Sums of squares for a spin-½ chain with XXZ, XYY and YZY terms

Each site n ∈ ℤ has a spin ½, with Pauli matrices Xₙ, Yₙ, Zₙ, and

H = Σₙ [−XₙXₙ₊₁Zₙ₊₂ + 1.5 XₙYₙ₊₁Yₙ₊₂ − YₙZₙ₊₁Yₙ₊₂].

Bound the ground-state energy per site, e, by writing H as a constant plus squares.

Bounds are rounded outwards (lower ones down, upper ones up), but values after ≈ are rounded to the nearest. Gaps come from the printed numbers.

Term by term, e ≥ −3.5. Anticommuting terms do better, with a term shared among its translates where that helps: (−X₁X₂Z₃ − Y₁Z₂Y₃ + 0.75X₂Y₃Y₄ + 0.75X₃Y₄Y₅)² = 3.125, so e ≥ −√3.125 ≥ −1.768.

A square A†A has a nonnegative mean, and a Pauli string's lies in [−1, 1]. Write ≃ for equality once summed over translates.
A = 1 + Z₁X₂ − Z₂X₃ − X₁X₂Z₃ + X₁Y₂Y₃ − Y₁Z₂Y₃ has A†A = 6 + 4Z₁X₂ − 4Z₂X₃ − 4X₁X₂Z₃ + 6X₁Y₂Y₃ − 4Y₁Z₂Y₃ ≃ 6 − 4X₁X₂Z₃ + 6X₁Y₂Y₃ − 4Y₁Z₂Y₃.
The summand of H is then ≃ 0.25 A†A − 1.5, so e ≥ −1.5.

A better choice:
B = 3 + 2Z₁X₂ − 2Z₂X₃ − 2X₁X₂Z₃ + 3X₁Y₂Y₃ − 2Y₁Z₂Y₃ has B†B = 34 + 24Z₁X₂ − 24Z₂X₃ − 24X₁X₂Z₃ + 34X₁Y₂Y₃ − 24Y₁Z₂Y₃ ≃ 34 − 24X₁X₂Z₃ + 34X₁Y₂Y₃ − 24Y₁Z₂Y₃.
C = Z₂X₃ + X₁X₂Z₃ − Y₂Z₃Y₄ has C†C = 3 + 2X₁Y₂Y₃ + 2X₂Y₃Y₄ ≃ 3 + 4X₁Y₂Y₃.
The summand of H is then ≃ (1/24) B†B + (1/48) C†C − 71/48, so e ≥ −71/48 ≈ −1.4792.

Matrix-product states of bond dimension χ give e ≤ −1.096 (χ = 2), −1.252 (χ = 4), −1.328 (χ = 8), −1.360 (χ = 16) and −1.363 (χ = 32). From its unrounded means, the best has ⟨B†B⟩ = 1.87 and ⟨C†C⟩ = 1.8. With their weights these contribute 0.078 + 0.038 = 0.116, which up to rounding is its excess over −71/48. The best product state found has −0.782, which puts the correlation energy at about 0.581. Gaps to −1.363 below are fractions of that.

A semidefinite program finds the best squares built from all strings, of limited length, in a window of sites, with leftover terms of H bounded by their size:

most factors | most sites spanned | window | strings | e ≥ | gap | time
1 | 1 | 4 | 13 | −3.5 | 368% | 0.01 s
1 | 1 | 12 | 37 | −3.5 | 368% | 0.02 s
2 | 2 | 4 | 40 | −2.093 | 126% | 0.03 s
2 | 2 | 10 | 112 | −2.015 | 112% | 0.3 s
2 | 3 | 6 | 100 | −1.461 | 17% | 0.3 s
3 | 3 | 4 | 112 | −1.460 | 17% | 0.2 s
3 | 3 | 6 | 208 | −1.445 | 14% | 3 s
2 | 3 | 10 | 184 | −1.461 | 17% | 2 s

So −1.445 ≤ e ≤ −1.363. The lower bound comes from the row (3, 3, 6), by a separate certificate that is not printed.

uncertified mean | best row's optimum | trial state
XₙXₙ₊₁Zₙ₊₂ | 0.236 | 0.172
XₙYₙ₊₁Yₙ₊₂ | −0.358 | −0.296
YₙZₙ₊₁Yₙ₊₂ | 0.671 | 0.747